Ground-state bootstrap of a double well coupled to three harmonic modes

On the whole of ℝ⁴, with ħ = 1, H = ½(p_x² + p_y² + p_z² + p_w²) + V and
  V = 0.5(x² − 1)² + (y − x)² + 2(z − x/2)² + (w − x)².
Bound the ground energy E₀ on both sides.

Bounds, including derived ones, are rounded outwards (lower ones down, upper ones up). Widths, growth factors and percentages come from the printed numbers, and keep two significant digits.

Expanded, V = 0.5x⁴ + 1.5x² − 2xy − 2xz − 2xw + y² + 2z² + w² + 0.5. The ground state is invariant under (x, y, z, w) → (−x, −y, −z, −w) and (y, w) → (w, y). The partial derivatives of V are
  V_x = 2x³ + 3x − 2y − 2z − 2w
  V_y = −2x + 2y
  V_z = −2x + 4z
  V_w = −2x + 2w
Stationarity, ⟨[H, O]⟩ = 0, gives
  O = xp_x: ⟨p_x²⟩ = 2⟨x⁴⟩ + 3⟨x²⟩ − 2⟨xy⟩ − 2⟨xz⟩ − 2⟨xw⟩
  O = yp_y: ⟨p_y²⟩ = −2⟨xy⟩ + 2⟨y²⟩
  O = zp_z: ⟨p_z²⟩ = −2⟨xz⟩ + 4⟨z²⟩
  O = xp_y − yp_x: −2⟨x³y⟩ − 2⟨x²⟩ − ⟨xy⟩ + 2⟨y²⟩ + 2⟨yz⟩ + 2⟨yw⟩ = 0
  O = xp_z − zp_x: −2⟨x³z⟩ − 2⟨x²⟩ + ⟨xz⟩ + 2⟨yz⟩ + 2⟨z²⟩ + 2⟨zw⟩ = 0
  O = xp_w − wp_x: −2⟨x³w⟩ − 2⟨x²⟩ − ⟨xw⟩ + 2⟨yw⟩ + 2⟨zw⟩ + 2⟨w²⟩ = 0
So E₀ = ⟨ε⟩, with ε = 1.5x⁴ + 3x² − 4xy − 4xz − 4xw + 2y² + 4z² + 2w² + 0.5.

Every state has ⟨O†O⟩ ≥ 0, and the ground state also has ⟨O†[H, O]⟩ ≥ 0, as O cannot lower its energy. For O = ∂_x + W, with a polynomial W, these are ⟨P⟩ ≥ 0 and ⟨N⟩ ≥ 0, where
  P = xV_x + W² − W_x, N = ½V_xx − 2WV_x + 0.5|∇W|², and likewise in the other variables.

From below:
  O = ∂_x + 1.9x − 0.72y − 0.58z − 0.72w: P₁ = 2x⁴ + 6.61x² − 4.736xy − 4.204xz − 4.736xw + 0.5184y² + 0.8352yz + 1.0368yw + 0.3364z² + 0.8352zw + 0.5184w² − 1.9
  O = ∂_y − 0.72x + 1.2y − 0.15z − 0.23w: P₂ = 0.5184x² − 3.728xy + 0.216xz + 0.3312xw + 3.44y² − 0.36yz − 0.552yw + 0.0225z² + 0.069zw + 0.0529w² − 1.2
  O = ∂_z − 0.58x − 0.15y + 1.9z − 0.15w: P₃ = 0.3364x² + 0.174xy − 4.204xz + 0.174xw + 0.0225y² − 0.57yz + 0.045yw + 7.61z² − 0.57zw + 0.0225w² − 1.9
  O = ∂_w − 0.72x − 0.23y − 0.15z + 1.2w: P₄ = 0.5184x² + 0.3312xy + 0.216xz − 3.728xw + 0.0529y² + 0.069yz − 0.552yw + 0.0225z² − 0.36zw + 3.44w² − 1.2
  ε − 0.508P₁ − 0.492P₂ − 0.495P₃ − 0.492P₄ = 0.484x⁴ − 1.0345036x² − 0.0090164xy + 0.004068xz − 0.0090164xw + 0.0070085y² + 0.0010404yz − 0.0058014yw + 0.0400188z² + 0.0010404zw + 0.0070085w² + 3.5865
This equals 3.01 + Σ vᵀGv, where the positive pivots of G's Gaussian elimination show that it is a sum of squares:
  v = (x², 1), G = [0.484, −0.5232518; −0.5232518, 0.5765], pivots ≈ 0.48, 0.011
  v = (w, z, y, x), G = [0.0070085, 0.0005202, −0.0029007, −0.0045082; 0.0005202, 0.0400188, 0.0005202, 0.002034; −0.0029007, 0.0005202, 0.0070085, −0.0045082; −0.0045082, 0.002034, −0.0045082, 0.012], pivots ≈ 0.0070, 0.040, 0.0058, 0.0019
Hence E₀ ≥ 3.01.

Give weight 1 to x and weight 2 to y, z, w and each momentum. Both conditions, for all O up to a total weight, and stationarity, for products of two such O, form a semidefinite program in the moments. Its least and greatest ⟨H⟩ bound E₀, and its duals are checked exactly. The width between the bounds is relative to the zero-point energy, E₀ − min V ≈ 3.43.

constraints | free moments | lower | upper | width | seconds
⟨V⟩ with position moments only | 8 | 0 | none | — | 0.02
weight 2, without ⟨O†[H, O]⟩ ≥ 0 | 7 | 3.05 | none | — | 0.03
weight 2 (10 operators) | 7 | 3.05 | 3.534 | 0.14 | 0.06
weight 3 (18 operators) | 18 | 3.407 | 3.527 | 0.035 | 0.1
weight 4 (54 operators) | 44 | 3.434578 | 3.43513 | 1.6×10⁻⁴ | 0.8
weight 5 (90 operators) | 109 | 3.4346715 | 3.4346757 | 1.2×10⁻⁶ | 4
weight 6 (210 operators) | 197 | 3.43467271 | 3.43467272 | 2.9×10⁻⁹ | 89

Trial states give E₀ ≤ 3.81 (Hartree product) and E₀ ≤ 3.43467280 (20 oscillator states a variable). The bootstrap's upper bound passes the first at weight 2.

With constraints left out at weight 4, each bound's distance from the opposite end of the best interval, [3.43467271, 3.43467272], grows by the factor in brackets:

restriction | lower | upper
⟨O†O⟩ only without momenta | 2.77 (×7000) | 3.499 (×140)
⟨O†[H, O]⟩ ≥ 0 only to weight 3, stationarity kept | 3.407 (×290) | 3.527 (×200)
⟨O†O⟩ only to weight 3 | 3.4330 (×18) | 3.479 (×97)
no O of weight 4 acts on x | 3.414 (×220) | 3.509 (×160)
no O of weight 4 acts on y or w | 3.4319 (×29) | 3.451 (×36)

The same constraints bound other means. The further columns are uncertified.

mean of | certified at weight 4 | a loose optimum at weight 2, without ⟨O†[H, O]⟩ ≥ 0 | Hartree product state
x² | [0.5400, 0.5425] | 1.04 | 0.63
y² | [0.6837, 0.6864] | 1.16 | 0.78
z² | [0.34138, 0.34204] | 0.46 | 0.36
xy | [0.3762, 0.3788] | 0.86 | 0.43
zw | [0.1730, 0.1744] | 0.41 | 0.21
yw | [0.3301, 0.3329] | 0.81 | 0.43
x⁴ | [0.6909, 0.6947] | 1.09 | 0.77
p_x² | [1.0908, 1.0927] | 0.96 | 1.28

O = x + 0.9y + 0.44z + 0.9w − 0.1x³ has zero mean, ⟨O[H, O]⟩ ≤ 1.2759 and ⟨O²⟩ ≥ 3.7434, so E₁ − E₀ ≤ 0.341 (diagonalization gives 0.329). The variance of z is at least 0.341, so the dipole sum rule makes its polarizability at least 4 × 0.341² ≥ 0.465. A Gaussian with variances 0.19, 0.35, 0.25 and 0.35, centred at (−0.65, −0.65, −0.32, −0.65), gives E₀ ≤ 3.819, above the best upper bound by 11% of the zero-point energy.